A moment hierarchy for spins 3/2 on an 11-site fragment of the triangular lattice

All 11 sites have spin s = 3/2. H = Σ J Sᵢ·Sⱼ over 16 bonds:
J = 1 on 1–2, 1–3, 2–3, 3–5, 3–6, 4–5, 4–8, 4–9, 5–6, 5–9, 6–7, 6–10, 7–10, 7–11, 8–9, 10–11
It has 4,194,304 states and 16 site symmetries. Enclose its ground-state energy E₀.

Bounds are rounded outwards (lower ones down, upper ones up). Gaps and percentages come from the printed bounds.

Luttinger–Tisza. As a matrix, J + diag(μ) ⪰ 0 for μ = 1 on {1,2,4,7,9,10}, 2 on {3,8,11} and 3 on {5,6}. Then H + ½Σ μSᵢ² is a sum of squares, and E₀ ≥ −½Σ μ s(s+1) = −½(6×1×3.75 + 3×2×3.75 + 2×3×3.75) ≥ −33.750. With s² instead, unentangled states have ⟨H⟩ ≥ −20.250.

Or split H into solvable pieces and their symmetry images, and add up the minima. S(A) sums the spins on the sites A:
  0.5 S(1,2,3)² ≥ 0.5×(1/2)×(3/2) = 0.375
  0.5 S(3,5,6)² ≥ 0.5×(1/2)×(3/2) = 0.375
  0.5 S(4,8,9)² ≥ 0.5×(1/2)×(3/2) = 0.375; likewise S(7,10,11)²
  S₅·S(4,9) ≥ −(3/2)×(3 + 1) = −6; likewise S₆·S(7,10)
Subtract the squares' s(s+1) terms, 6×3.75 = 22.5. So E₀ ≥ 0.375 + 0.375 + 2×0.375 − 2×6 − 22.5 = −33. Luttinger–Tisza's optimum would make S₅·S(4,9) ≈ −7.5, below its minimum.

From above, couple spins of sizes a and b to c (a ⊗ b → c), step by step. In a coupled state Sᵢ acts as gᵢS(A) (projection theorem), with g = 1 at first. Joining A to B adds the energy K times the product S(A)·S(B), where K = Σ J gᵢgⱼ over the bonds between them:
  Align S(4,9) to 3: g = 1/2, inner bonds 1×2.25 = 2.25.
  Align S(5,8) to 3: g = 1/2.
  Align S(6,11) to 3: g = 1/2.
  S₁ with S₂, 3/2 ⊗ 3/2 → 1: product (2 − 3.75 − 3.75)/2 = −2.75, K = 1, energy −2.75; g scales by 1/2 and 1/2.
  S(6,11) with S₁₀, 3 ⊗ 3/2 → 3/2: product (3.75 − 12 − 3.75)/2 = −6, K = 2×1×(1/2) = 1, energy −6; g scales by (12 − 6)/3.75 = 8/5 and −3/5.
  S(1,2) with S(6,10,11), 1 ⊗ 3/2 → 5/2: product (8.75 − 2 − 3.75)/2 = 1.5, K = 0, energy 0; g scales by (2 + 1.5)/8.75 = 2/5 and 3/5.
  S(1,2,6,10,11) with S₇, 5/2 ⊗ 3/2 → 1: product (2 − 8.75 − 3.75)/2 = −5.25, K = 2×1×(12/25) + 1×(−9/25) = 0.6, energy −3.15; g scales by (8.75 − 5.25)/2 = 7/4 and −3/4.
  S(1,2,6,7,10,11) with S₃, 1 ⊗ 3/2 → 1/2: product (0.75 − 2 − 3.75)/2 = −2.5, K = 2×1×(7/20) + 1×(21/25) = 1.54, energy −3.85; g scales by (2 − 2.5)/0.75 = −2/3 and 5/3.
  S(1,2,3,6,7,10,11) with S(4,9), 1/2 ⊗ 3 → 7/2: product (15.75 − 0.75 − 12)/2 = 1.5, K = 0, energy 0; g scales by (0.75 + 1.5)/15.75 = 1/7 and 6/7.
  S(1,2,3,4,6,7,9,10,11) with S(5,8), 7/2 ⊗ 3 → 1/2: product (0.75 − 15.75 − 12)/2 = −13.5, K = 1×(5/21)×(1/2) + 4×1×(3/7)×(1/2) + 1×(−2/25)×(1/2) = 983/1050, energy −8847/700.
So E₀ ≤ 2.25 − 2.75 − 6 − 3.15 − 3.85 − 8847/700 < −26.138, with S = 1/2.

Matrix-product states of spin 1/2 keeping 10, 30 and 58 multiplets (1 s) certify E₀ ≤ −27.425, −27.430 and −27.430. From below, minimize ⟨H⟩ over moments that obey ⟨O†O⟩ ≥ 0 for O in a growing span of operators, and two commutator conditions that any ground state meets. Quadratics are Sᵢ·Sⱼ, Sᵢ×Sⱼ and the symmetric traceless tensors SᵢᵃSⱼᵇ (also with i = j). Gaps are relative to the best trial energy, −27.430:
  the identity and the 11 spins, which is Luttinger–Tisza with the best μ (18 moments, <0.1 s): E₀ ≥ −33.750, gap 23%
  + quadratics on the 16 bonds (134 moments, <0.1 s): E₀ ≥ −28.142, gap 2.6%
  + quadratics on 30 pairs within distance 2 (230 moments, 0.1 s): E₀ ≥ −28.047, gap 2.2%
  + quadratics on all 55 pairs (326 moments, 0.2 s): E₀ ≥ −27.983, gap 2.0%
  + ⟨[H, Sᵢ·Sⱼ×Sₖ]⟩ = 0 (326 moments, 0.2 s): E₀ ≥ −27.961, gap 1.9%
  + ⟨[O†, [H, O]]⟩ ≥ 0 (326 moments, 0.7 s): E₀ ≥ −27.893, gap 1.7%
  + Sᵢ(Sⱼ·Sₖ) and Sᵢ·Sⱼ×Sₖ on connected sites (884 moments, 1 s): E₀ ≥ −27.709, gap 1.0%
So −2.5190 ≤ E₀/11 ≤ −2.4936. Entanglement gains at least −20.25 + 27.43 = 7.18, and the enclosure's width, 0.279, is 3.9% of that.

The quadratics gain 5.767 in reaching −27.983. That bound falls to −28.413 (7% of the gain lost) without Sᵢ·Sⱼ, falls to −31.832 (67% of the gain lost) without Sᵢ×Sⱼ and falls to −28.003 (under 1% of the gain lost) without the tensors.

Uncertified mean ⟨Sᵢ·Sⱼ⟩ in the last relaxation (trial state in brackets), for 32 of the 55 pairs:
  distance 1: −2.21 (−2.75) on 1–2, −1.53 (−1.15) on 2 pairs like 1–3, −1.34 (−1.44) on 2 pairs like 3–5, −2.71 (−2.82) on 4 pairs like 4–5, −2.89 (−2.98) on 4 pairs like 4–8, 1.82 (2.25) on 2 pairs like 4–9, −1.00 (−0.76) on 5–6
  distance 2: 0.50 (0.40) on 4 pairs like 1–5
  distance 3: −0.46 (−0.39) on 8 pairs like 1–4
  distance 4: 0.41 (0.33) on 4 pairs like 1–8
The pieces' gap of 20% arises as the trial state's unrounded correlations give 0.5 S(1,2,3)² ≈ 0.57 against 0.375, 0.5 S(3,5,6)² ≈ 2.0 against 0.375, 0.5 S(4,8,9)² ≈ 1.9 against 0.375 and S₅·S(4,9) ≈ −5.65 against −6.

With ⟨H⟩ at most the trial energy, quadratics and commutators certify that in any ground state ⟨Sᵢ·Sⱼ⟩, averaged over the 2 pairs like 4–9, is in [0.17, 2.25], out of [−3.75, 2.25]. Likewise S(S+1) ≤ 2.9, so the total spin is 1/2.